Heat-bath dynamics of the paths of a 4-state Markov chain

A doubly infinite sequence of the letters a, b, c, d is a stationary Markov chain, whose transition matrix is [[2,0,1,1], [2,1,1,0], [1,3,0,0], [1,0,3,0]]/4. At rate 1 each site is redrawn given all the others. Bound the generator's gap Δ in equilibrium.

All bounds are rounded outwards (lower ones down, upper ones up). The percentage width comes from the printed bounds, as does the percentage after “at least”, which is rounded down.

Minus the generator is H = Σhᵢ, with projectors hᵢ = 1 − (conditional average over site i). In each context, with a dot for that site, the odds of a:b:c:d are
4:0:1:1 in a·a
2:0:0:3 in a·c
4:2:1:0 in b·a
0:1:3:0 in b·b
2:1:0:0 in b·c
1:3:0:0 in c·a c·c
2:0:3:0 in d·a
Elsewhere its value is forced.
The moves connect all fillings of 4 or more sites, so only constants are invariant.

Path coupling gives Δ ≥ κ if a one-site difference between two copies always heals faster, by κ, than it spreads. The same update rule extends to forbidden configurations, so the copies may pass through those. The difference heals at rate 1, and spreads at the total variation by which it shifts a neighbour's law. When the site beyond is a, b, c, d, that is:
difference | left | right | worst total
a/b | 5/6, 17/28, 1/4, 2/5 | 2/7, 1/4, 3/5, 0 | 43/30
a/c | 13/30, 1/7, 0, 3/5 | 3/4, 1, 3/4, 0 | 8/5
a/d | 1/3, 3/7, 3/4, 3/5 | 13/30, 0, 3/5, 0 | 27/20
b/c | 1, 3/4, 1/4, 1 | 13/28, 3/4, 5/12, 0 | 7/4
b/d | 1, 1, 1, 1 | 16/35, 1/4, 1/3, 0 | 51/35
c/d | 3/5, 1/3, 3/4, 0 | 3/4, 1, 3/4, 0 | 7/4
So κ = 1 − 7/4 = −3/4, which fails.

H² is H plus anticommutators, and only nearby ones can be negative. They obey {hᵢ,hⱼ} ≥ −c(hᵢ + hⱼ), with c the largest canonical correlation below 1 between the two sites, given the rest. The leading cases, one for each nonzero value:
context | joint weights | c²
a··a | [[8,0,2,2], [0,0,0,0], [2,6,0,0], [2,0,3,0]] | 3600x² − 3226x + 501 = 0, x = 0.696
a··c | [[4,0,0,6], [0,0,0,0], [1,3,0,0], [1,0,0,0]] | 40x² − 33x + 3 = 0, x = (33 + √609)/80
b··a | [[8,0,2,2], [4,2,1,0], [2,6,0,0], [0,0,0,0]] | 14112x² − 7610x + 221 = 0, x = 0.508
b··b | [[0,0,6,0], [0,1,3,0], [0,3,0,0], [0,0,0,0]] | 35/48
b··c | [[4,0,0,6], [2,1,0,0], [1,3,0,0], [0,0,0,0]] | 1680x² − 1177x + 75 = 0, x = 0.630
c··a | [[4,0,1,1], [12,6,3,0], [0,0,0,0], [0,0,0,0]] | 11/56
c··b | [[0,0,1,0], [0,1,3,0], [0,0,0,0], [0,0,0,0]] | 1²/(1·4·1·4) = 1/16
c··c | [[2,0,0,3], [6,3,0,0], [0,0,0,0], [0,0,0,0]] | 8/15
d··a | [[4,0,1,1], [0,0,0,0], [6,18,0,0], [0,0,0,0]] | 1/2
d··c | [[2,0,0,3], [0,0,0,0], [3,9,0,0], [0,0,0,0]] | 33/50
So c ≤ 0.854: H² ≥ (1 − 2c)H has coefficient −0.708 and fails.

The transfer matrix on a, b, c, d is [[2,0,1,1], [2,1,1,0], [1,3,0,0], [1,0,3,0]]/4. From (x − 1)(64x³ + 16x² + 4x + 3) = 0 its top eigenvalue is 1, with left vector (12, 7, 7, 3) and right (1, 1, 1, 1). So P(aa) = 6/29, P(ac) = 3/29, P(ad) = 3/29, P(ba) = 7/58, P(bb) = 7/116, P(bc) = 7/116, P(ca) = 7/116, P(cb) = 21/116, P(da) = 3/116, P(dc) = 9/116.

Upper bounds. A test function Σₓe^(ikx)uₓ gives Δ ≤ f/S, its Dirichlet form over its variance, per site. Below, [w] is 1 where the string w occurs and 0 elsewhere. For u = [c] at k = π, f sums probability × rate × |change|² over one direction of each move that contributes: (d→c)a 3/116 × 1/6 × 1; a(c→a)a 3/116 × 2/3 × 1; b(c→a)a 7/464 × 4/7 × 1; b(c→b)a 7/464 × 2/7 × 1; b(c→b)b 21/464 × 1/4 × 1; d(c→a)a 9/464 × 2/5 × 1. S is the Fourier sum of the covariances at all distances, and both come from unrounded values. The best few distinct bounds from each length of string, with k the best multiple of π/2 or π/3 for each u:
u | mean | covariance at distance 0, 1, … | k | S | f | Δ ≤
[c] | 7/29 | 154/841, −49/841, 7/3364 | π | 66/203 | 497/9280 | 0.165
[b] − [c] | 0 | 14/29, −21/116, 7/232 | π | 198/203 | 0.1617 | 0.166
[b] − [d] | 4/29 | 274/841, 139/3364, −273/6728 | π/3 | 0.42167 | 901/6960 | 0.308
[c] − [d] | 4/29 | 274/841, −325/3364, 353/13456 | π | 886/1421 | 213/1856 | 0.185
[cb] | 21/116 | 0.148, −441/13456, 63/53824 | π | 111/464 | 21/464 | 7/37
[dc] | 9/116 | 963/13456, −81/13456, −81/13456 | π/2 | 0.0861 | 9/232 | 0.451
Optimizing u on 2, 3, 4, 5 sites (6, 16, 41, 105 parameters, 0.09 s) gives Δ ≤ 0.0925, 0.0707, 0.0686, 0.0682 at k = π.

Lower bounds. Let εₘ be the least nonzero level of m consecutive terms with the worst fixed boundary. Terms more than 1 apart commute, so their products are ≥ 0, and ‖h‖ ≤ 1. Squaring the block and adding its translates, as Knabe did, then gives Δ ≥ (mεₘ − 1)/(m − 1), which no length below makes positive. A semidefinite program also finds a γ for which H² − γH splits into positive m-term pieces and positive distant products, so Δ ≥ γ.
m | largest matrix | εₘ ≥ | that boundary | unknowns in the program | γ | seconds
2 | 8 | 0.1460 | b…b | 12 | fails (≈ −0.61) | 0.05
3 | 21 | 0.0494 | b…b | 129 | 0.00205 | 0.2
4 | 54 | 0.0137 | a…b | 986 | 0.0514 | 0.8
5 | 139 | 0.0209 | b…b | 6972 | 0.0664 | 62
6 | 357 | 0.0219 | c…b | – | not run | 0.3

So 0.0664 ≤ Δ ≤ 0.0682, a width of 2.6% of the upper bound. The level ε₆ ≤ 0.0220, with <1, 2, 14, 27, 38, 19% of its energy on successive terms, lies at least 66% below Δ: the ends put it inside the bulk gap.